Casimir bounds for a Heisenberg magnet on an infinite decorated chain of five sites per cell

Site i has spin sᵢ and spin vector Sᵢ (ħ = 1). H is the sum of h over all shifts of the site numbers by multiples of 5. Enclose the ground-state energy per cell, e₀, for
  (a) h = 3S₁·S₃ + S₁·S₅ + 2S₂·S₄ + S₃·S₅ + 2S₄·S₅ + S₄·S₆ + 3S₅·S₉, with all spins 1
  (b) h = 4S₁·S₃ + 5S₁·S₅ + 5S₂·S₄ + 5S₃·S₅ + 5S₄·S₅ + 3S₄·S₆ + 5S₅·S₉, with all spins 1/2
  (c) h = S₁·S₃ + S₁·S₅ + S₂·S₄ + S₃·S₅ + S₄·S₅ + S₄·S₆ + S₅·S₉, with all spins 1/2

Bounds are rounded outwards (lower ones down, upper ones up). Percentages come from the rounded numbers as printed.

(a) Giving each term its own lowest eigenvalue, e₀ ≥ −26. Larger blocks can do better, and the addition of angular momenta solves some of them. Translates of a term count as the same term.

If the spins of two groups of sites add up to p ≥ q, the scalar product of their spin vectors is at least −q(p + 1). Allowing stars (a site with some of its neighbours), write h as the sum of the left sides in
  3S₁·S₃ ≥ −3·1·2 = −6
  S₉·(S₅ + S₇) ≥ −1·3 = −3
  S₉·(S₅ + S₇ + S₁₀ + S₁₁) ≥ −1·5 = −5
  S₅·(S₁ + S₃ + S₄ + S₉) ≥ −5
The shared terms add up: 1 + 1 + 1 = 3 for S₅·S₉; 1 + 1 = 2 for S₂·S₄, S₄·S₅. So e₀ ≥ −19.

Over all pairs of a group with total spin S, Σ Sᵢ·Sⱼ = [S(S+1) − Σ sᵢ(sᵢ+1)]/2. Allowing fully connected groups, write h as the sum of the left sides in
  2S₁·S₃ ≥ −2·1·2 = −4
  S₉·S₅ ≥ −1·2 = −2
  S₉·(S₅ + S₇ + S₁₀) ≥ −1·4 = −4
  S₉·(S₅ + S₇ + S₁₀ + S₁₁) ≥ −5
  S₁·S₃ + S₁·S₅ + S₃·S₅ ≥ (0 − 3·2)/2 = −3
Here 2 + 1 = 3 for S₁·S₃; 1 + 1 + 1 = 3 for S₅·S₉; 1 + 1 = 2 for S₂·S₄, S₄·S₅. So e₀ ≥ −18.

For an upper bound, take the state, repeated every five sites, with
  S₅ + S₇ (spin 2) and S₉ coupled to spin 1 up, with scalar product −3 and ⟨S₅ᶻ⟩ = ⟨S₇ᶻ⟩ = 3/4, ⟨S₉ᶻ⟩ = −1/2
  the singlet S₁·S₃ = −2
In a group of sites at its largest spin p, Sᵢ acts as sᵢ/p times the group's spin, and an inner bond gives sᵢsⱼ. The moments follow from a rule: if spins p and q are coupled to total spin S with Sᶻ = S, the first has the mean z component [S(S+1) + p(p+1) − q(q+1)]/(2S + 2). A bond between separate factors of the state gives ⟨Sᵢᶻ⟩⟨Sⱼᶻ⟩. This gives ⟨h⟩ = 3·(−2) + 2·(−3/2) + 2·(−1/2)·(3/4) + 3·(−3/2) = −57/4 = −14.25.

Hence −18 ≤ e₀ ≤ −14.25, a gap of 26% of the trial energy's depth below the spectrum's mean (at 0).

(b) Term by term, e₀ ≥ −24.

Allowing stars, write h as the sum of the left sides in
  3S₂·S₄ ≥ −3·(1/2)·(3/2) = −9/4
  S₁·(S₃ + S₅) ≥ −(1/2)·2 = −1
  S₆·(S₄ + S₈ + S₁₀) ≥ −(1/2)·(5/2) = −5/4
  2S₃·(S₁ + S₅) ≥ −2·(1/2)·2 = −2
  2S₉·(S₅ + S₇ + S₁₀ + S₁₁) ≥ −2·(1/2)·3 = −3
  3S₅·(S₁ + S₃ + S₄ + S₉) ≥ −3·(1/2)·3 = −9/2
Here 3 + 2 = 5 for S₂·S₄; 1 + 1 + 2 = 4 for S₁·S₃; 1 + 1 + 3 = 5 for S₁·S₅; 1 + 2 = 3 for S₄·S₆; 2 + 3 = 5 for S₃·S₅, S₅·S₉, S₄·S₅. So e₀ ≥ −14.

Allowing fully connected groups, write h as the sum of the left sides in
  S₂·S₄ ≥ −(1/2)·(3/2) = −3/4
  S₉·(S₅ + S₇ + S₁₀) ≥ −5/4
  3S₉·(S₅ + S₇ + S₁₀ + S₁₁) ≥ −9/2
  S₅·(S₁ + S₃ + S₄ + S₉) ≥ −(1/2)·3 = −3/2
  4[S₁·S₃ + S₁·S₅ + S₃·S₅] ≥ 4(3/4 − 3·(3/4))/2 = −3
Here 1 + 1 + 3 = 5 for S₂·S₄; 1 + 3 + 1 = 5 for S₅·S₉, S₄·S₅; 1 + 4 = 5 for S₁·S₅, S₃·S₅. So e₀ ≥ −11.

For an upper bound, take the state, repeated every five sites, with
  S₄ and S₂ + S₅ (spin 1) coupled to spin 1/2 up, with scalar product −1 and ⟨S₂ᶻ⟩ = ⟨S₅ᶻ⟩ = 1/3, ⟨S₄ᶻ⟩ = −1/6
  the singlet S₁·S₃ = −3/4
This gives ⟨h⟩ = 4·(−3/4) + 5·(−1/2) + 5·(−1/2) + 5·(1/3)·(−1/6) = −149/18 ≤ −8.2777.

Hence −11 ≤ e₀ ≤ −8.2777, a gap of 33% of the trial energy's depth below the spectrum's mean (at 0). A ring of 10 sites gives −9.489 (uncertified).

(c) Term by term, e₀ ≥ −21/4.

Allowing stars, write h as the sum of the left sides in
  (1/2)S₂·S₄ ≥ −(1/2)·(1/2)·(3/2) = −3/8
  (1/2)S₆·(S₄ + S₈ + S₁₀) ≥ −(1/2)·(1/2)·(5/2) = −5/8
  (1/2)S₃·(S₁ + S₅) ≥ −(1/2)·(1/2)·2 = −1/2
  (1/2)S₉·(S₅ + S₇ + S₁₀ + S₁₁) ≥ −(1/2)·(1/2)·3 = −3/4
  (1/2)S₅·(S₁ + S₃ + S₄ + S₉) ≥ −3/4
Here 1/2 + 1/2 = 1 for S₂·S₄, S₄·S₆, S₁·S₃, S₁·S₅, S₃·S₅, S₅·S₉, S₄·S₅. So e₀ ≥ −3.

Allowing fully connected groups, write h as the sum of the left sides in
  S₉·(S₅ + S₇ + S₁₀ + S₁₁) ≥ −3/2
  S₁·S₃ + S₁·S₅ + S₃·S₅ ≥ (3/4 − 3·(3/4))/2 = −3/4
So e₀ ≥ −9/4 = −2.25.

For an upper bound, take the state, repeated every five sites, with
  S₅ + S₇ (spin 1) and S₉ coupled to spin 1/2 up, with scalar product −1 and ⟨S₅ᶻ⟩ = ⟨S₇ᶻ⟩ = 1/3, ⟨S₉ᶻ⟩ = −1/6
  the singlet S₁·S₃ = −3/4
This gives ⟨h⟩ = −3/4 − 1/2 + (−1/6)·(1/3) − 1/2 = −65/36 ≤ −1.8055.

Hence −2.25 ≤ e₀ ≤ −1.8055, a gap of 25% of the trial energy's depth below the spectrum's mean (at 0). A ring of 10 sites gives −2.128.